Temple's inequality for the quantum Fredrickson–Andersen model on an octahedron

The bonds ⟨ij⟩ are 1–2, 1–3, 1–4, 1–5, 2–3, 2–4, 2–6, 3–5, 3–6, 4–5, 4–6, 5–6. Each site is 0 or 1 (excited, at energy δ), and at least one is excited. A site flips with amplitude −g times its number of excited neighbours. Enclose the lowest eigenvalue E₀ for
  (a) g = 1; δ = 2
  (b) g = 1; δ = 1

Bounds on energies and overlaps are rounded outwards (lower ones down, upper ones up). Percentages come from the rounded numbers as printed.

(a) No off-diagonal element is positive, so by Perron–Frobenius some ground state is nonnegative and has every symmetry. Up to the site permutations (1 2 3 6 5 4), (1 6) and (1 2 6 5), the amplitudes (with their weights) are ψ₁ on 100000 (6), ψ₂ on 110000 (12), ψ₃ on 100001 (3), ψ₄ on 111000 (8), ψ₅ on 110010 (12), ψ₆ on 111100 (12), ψ₇ on 110011 (3), ψ₈ on 111110 (6), ψ₉ on 111111 (1). The weight w counts the configurations that share an amplitude. H is symmetric for the squared norm Σ wψ², and ⟨H⟩ = Σ wψ(Hψ)/Σ wψ². On the amplitudes, H acts as
  (Hψ)₁ = 2ψ₁ − 4ψ₂
  (Hψ)₂ = −2ψ₁ + 4ψ₂ − 4ψ₄ − 2ψ₅
  (Hψ)₃ = 4ψ₃ − 8ψ₅
  (Hψ)₄ = −6ψ₂ + 6ψ₄ − 6ψ₆
  (Hψ)₅ = −2ψ₂ − 2ψ₃ + 6ψ₅ − 6ψ₆ − 2ψ₇
  (Hψ)₆ = −4ψ₄ − 6ψ₅ + 8ψ₆ − 6ψ₈
  (Hψ)₇ = −8ψ₅ + 8ψ₇ − 8ψ₈
  (Hψ)₈ = −12ψ₆ − 4ψ₇ + 10ψ₈ − 4ψ₉
  (Hψ)₉ = −24ψ₈ + 12ψ₉

Delete row and column 6. What is left maps (3, 3, 4, 2, 3, 5, 3, 5) to (−6, −8, −8, −6, −6, −8, −10, −12), so none of its levels is below the smallest entry-by-entry ratio of the second vector to the first (Barta). By interlacing, the second level of these equations is at least β = −10/3. Then ⟨(H − E₀)(H − β)⟩ ≥ 0 gives E₀ ≥ ⟨H⟩ − σ²/(β − ⟨H⟩), for a state of variance σ² with ⟨H⟩ < β (Temple), while E₀ ≤ ⟨H⟩.

ψ = (0, 1, 1, 1, 2, 2, 2, 3, 4) has Hψ = (−4, −4, −12, −12, −8, −18, −24, −18, −24), and
  ⟨ψ|ψ⟩ = 12 + 3 + 8 + 48 + 48 + 12 + 54 + 16 = 201
  ⟨ψ|Hψ⟩ = −48 − 36 − 96 − 192 − 432 − 144 − 324 − 96 = −1368
  ⟨Hψ|Hψ⟩ = 96 + 192 + 432 + 1152 + 768 + 3888 + 1728 + 1944 + 576 = 10776
So ⟨H⟩ = −1368/201 = −456/67 ≤ −6.8059 and σ² = 10776/201 − (1368/201)² ≈ 7.2907. In terms of the three sums, Temple's bound is (β⟨ψ|Hψ⟩ − ⟨Hψ|Hψ⟩)/(β⟨ψ|ψ⟩ − ⟨ψ|Hψ⟩), so E₀ ≥ [−(10/3)·(−1368) − 10776]/[−(10/3)·201 + 1368] = −3108/349 ≥ −8.9055.

ψ = (1, 3, 4, 5, 6, 8, 9, 11, 14) has Hψ = (−10, −22, −32, −36, −44, −58, −64, −78, −96), and
  ⟨ψ|ψ⟩ = 6 + 108 + 48 + 200 + 432 + 768 + 243 + 726 + 196 = 2727
  ⟨ψ|Hψ⟩ = −60 − 792 − 384 − 1440 − 3168 − 5568 − 1728 − 5148 − 1344 = −19632
  ⟨Hψ|Hψ⟩ = 600 + 5808 + 3072 + 10368 + 23232 + 40368 + 12288 + 36504 + 9216 = 141456
So ⟨H⟩ = −19632/2727 = −6544/909 ≤ −7.1991 and σ² = 141456/2727 − (19632/2727)² ≈ 0.0451. Then E₀ ≥ [−(10/3)·(−19632) − 141456]/[−(10/3)·2727 + 19632] ≥ −7.2108. This state's squared overlap with the ground state is at least (β − ⟨H⟩)/(β − E₀) (Eckart), and so by the lower bound at least 0.996.

Hence −7.2108 ≤ E₀ ≤ −7.1991, a gap of 0.13% of the trial energy's depth below the best unsymmetrized configuration (at 2). Numerically (uncertified) E₀ ≈ −7.2050, so the upper bound has 50% of the slack.

(b) Now
  (Hψ)₁ = ψ₁ − 4ψ₂
  (Hψ)₂ = −2ψ₁ + 2ψ₂ − 4ψ₄ − 2ψ₅
  (Hψ)₃ = 2ψ₃ − 8ψ₅
  (Hψ)₄ = −6ψ₂ + 3ψ₄ − 6ψ₆
  (Hψ)₅ = −2ψ₂ − 2ψ₃ + 3ψ₅ − 6ψ₆ − 2ψ₇
  (Hψ)₆ = −4ψ₄ − 6ψ₅ + 4ψ₆ − 6ψ₈
  (Hψ)₇ = −8ψ₅ + 4ψ₇ − 8ψ₈
  (Hψ)₈ = −12ψ₆ − 4ψ₇ + 5ψ₈ − 4ψ₉
  (Hψ)₉ = −24ψ₈ + 6ψ₉

Delete row and column 8. What is left maps (1, 2, 3, 3, 3, 3, 2, 1) to (−7, −16, −18, −21, −23, −18, −16, 6), so β = −8.

ψ = (0, 0, 1, 1, 1, 2, 2, 3, 4) has Hψ = (0, −6, −6, −9, −15, −20, −24, −33, −48), and
  ⟨ψ|ψ⟩ = 3 + 8 + 12 + 48 + 12 + 54 + 16 = 153
  ⟨ψ|Hψ⟩ = −18 − 72 − 180 − 480 − 144 − 594 − 192 = −1680
  ⟨Hψ|Hψ⟩ = 432 + 108 + 648 + 2700 + 4800 + 1728 + 6534 + 2304 = 19254
So ⟨H⟩ = −1680/153 = −560/51 ≤ −10.9803 and σ² = 19254/153 − (1680/153)² ≈ 5.2741. Then E₀ ≥ [−8·(−1680) − 19254]/[−8·153 + 1680] = −51/4 = −12.75.

ψ = (1, 2, 3, 4, 5, 7, 8, 11, 15) has Hψ = (−7, −24, −34, −42, −53, −84, −96, −121, −174), and
  ⟨ψ|ψ⟩ = 6 + 48 + 27 + 128 + 300 + 588 + 192 + 726 + 225 = 2240
  ⟨ψ|Hψ⟩ = −42 − 576 − 306 − 1344 − 3180 − 7056 − 2304 − 7986 − 2610 = −25404
  ⟨Hψ|Hψ⟩ = 294 + 6912 + 3468 + 14112 + 33708 + 84672 + 27648 + 87846 + 30276 = 288936
So ⟨H⟩ = −25404/2240 = −6351/560 ≤ −11.3410 and σ² = 288936/2240 − (25404/2240)² ≈ 0.3694. Then E₀ ≥ [−8·(−25404) − 288936]/[−8·2240 + 25404] ≥ −11.4517. This state's squared overlap with the ground state is at least 0.967.

Hence −11.4517 ≤ E₀ ≤ −11.3410, a gap of 0.90% of the trial energy's depth below the best unsymmetrized configuration (at 1). Numerically E₀ ≈ −11.3572, so the lower bound has 85% of the slack.